Sturmian bounds for LiHeH₇¹¹⁺ as a centred heptagonal pyramid

Nucleus 1 (charge 3) is at (0,0,0); nuclei 2–8 (charge 1) are at height z = 0, 2 from the z axis, at azimuths 0°, 360/7°, …, 2160/7°; nucleus 9 (charge 2) is at (0,0,2.4). They are held fixed. An electron in ℝ³, at distances r₁, …, r₉ from them, has H = −½Δ − 3/r₁ − 1/r₂ − … − 1/r₈ − 2/r₉ in atomic units. We enclose its ground energy E.

Bounds are rounded outwards (lower ones down, upper ones up), and the ratios Mv/v up for E's lower bound and down for its upper one. Gaps and percentages of −E come from the printed bounds.

The point group C₇v makes the sites within {2–8} equivalent. The table gives the distances Rᵢⱼ, the potential of the other charges Zⱼ, and ⟨H⟩ (rounded up) in each nucleus's own 1s orbital. Distances, overlaps and matrices are shown rounded, but used unrounded.
site | to 1 | to 2–8 | to 9 | Σ Zⱼ/Rᵢⱼ | 1s energy
1 | – | 2 (×7) | 2.4 | 4.33 | −8.83
2 | 2 | 1.74 (×2), 3.13 (×2), 3.90 (×2) | 3.12 | 4.44 | −4.75
9 | 2.4 | 3.12 (×7) | – | 3.49 | −5.49
Site 1 gives E ≤ −8.83, and merging all 12 units of charge gives E ≥ −72.

In the inner product of −½Δ + k²/2, k/rᵢ = Σₙ Pᵢₙ/n, where Pᵢₙ projects on the n² Sturmians of shell n about site i (hydrogen orbitals, all with exponent k). So H ≥ −k²/2 exactly when K = Σ ZᵢPᵢₙ/n is at most k (Birman–Schwinger). Past shell N, replacing 1/n by 1/(N+1) raises K and gives a lower bound on E, while replacing it by 0 gives an upper bound. As Σₙ Pᵢₙ = 1, either leaves a finite matrix.

For N = 1, K ≤ 6 + ½Σ ZᵢPᵢ₁, and that sum's nonzero eigenvalues are those of Mᵢⱼ = S(Rᵢⱼ)Zⱼ, with the overlap S(R) = (1+kR)e^(−kR). For a positive v, the top one lies between the least and greatest (Mv)ᵢ/vᵢ (Collatz–Wielandt). At k = 7.6, S(1.74) = 2.7×10⁻⁵ and the rest are under 0.0005. With v = 1 the greatest ratio is 3.001. So K ≤ 6 + 3.001/2 ≤ 7.6, and E ≥ −28.88.
For the upper bound, K ≥ Σ ZᵢPᵢ₁. At k = 2.95, S(1.74) = 0.037, S(2) = 0.019, S(2.4) = 0.0068, S(3.12) = 0.0010, S(3.13) = 0.0010 and the rest are under 0.0005. With v = 1 on {1} alone the least ratio is 3.000. So K reaches 3.000 ≥ 2.95, and E ≤ −4.35125.

More shells, with k tuned, give these bounds in interval arithmetic. Only functions invariant under C₇v are needed, as the ground state is positive.
N | functions | tail 12/(N+1) | lower | upper | gap/(−E) | time
1 | 3 | 6 | −28.2 | −4.5 | 270% | 20 ms
2 | 10 | 4 | −18.1 | −4.6 | 154% | 10 ms
3 | 22 | 3 | −13.8 | −5.2 | 98% | 10 ms
4 | 40 | 12/5 | −11.6 | −6.1 | 63% | 20 ms
6 | 98 | 12/7 | −9.67 | −7.86 | 21% | 30 ms
8 | 194 | 4/3 | −9.19 | −8.41 | 8.9% | 60 ms
12 | 550 | 12/13 | −8.95 | −8.69 | 3.0% | 0.4 s
16 | 1184 | 12/17 | −8.89 | −8.76 | 1.5% | 1.7 s
19 | 1896 | 3/5 | −8.869 | −8.792 | 0.88% | 5.4 s
From N = 12 to 19 the gap falls like N^−2.6. At N = 19 the printed upper bound still doesn't beat site 1's single orbital, −8.83. An uncertified Ritz calculation in 441 Gaussians gives −8.837.

A cut only misprices the weight beyond it. Here, uncertified, are the N = 19 trial state's weights ⟨Pᵢₙ⟩ in percent, the Gaussians' ⟨1/rᵢ⟩ = −∂E/∂Zᵢ, and the same derivative of the N = 2 lower bound.
site | n=1 | 2 | 3 | 4 | 5 | 6 | 7 | 8 | 9 | n>9 | ⟨1/rᵢ⟩ | at N=2
1 | 88.0 | 11.4 | 0.6 | <0.1 | <0.1 | <0.1 | <0.1 | <0.1 | <0.1 | <0.1 | 2.99 | 6.00
2 | <0.1 | 0.2 | 2.0 | 9.2 | 22.0 | 24.6 | 12.8 | 7.1 | 4.7 | 17.4 | 0.500 | 2.00
9 | <0.1 | <0.1 | 0.4 | 2.6 | 10.1 | 21.1 | 21.6 | 11.2 | 7.2 | 25.8 | 0.420 | 2.00
So ⟨−½Δ⟩ ≈ −8.837 + 3×2.99 + 7×0.500 + 2×0.420 ≈ 4.5. Cutting only some sites from 12 shells to 2 drops the lower bound from −8.946 to −15.24 for {2–8} (72% of −E), −10.43 for {9} (17%) and −8.946 for {1} (the same to these digits).

Changing the charge of {9}, at N = 12:
charge | E
0.5 | [−8.30, −8.08]
1 | [−8.52, −8.28]
1.5 | [−8.73, −8.48]
2 | [−8.95, −8.69]
2.5 | [−9.17, −8.89]
3 | [−9.38, −9.09]
E is concave in it, with slope −⟨1/r₉⟩. So the chords from 2 to 0.5 and 3 prove 0.26 ≤ ⟨1/r₉⟩ ≤ 0.690.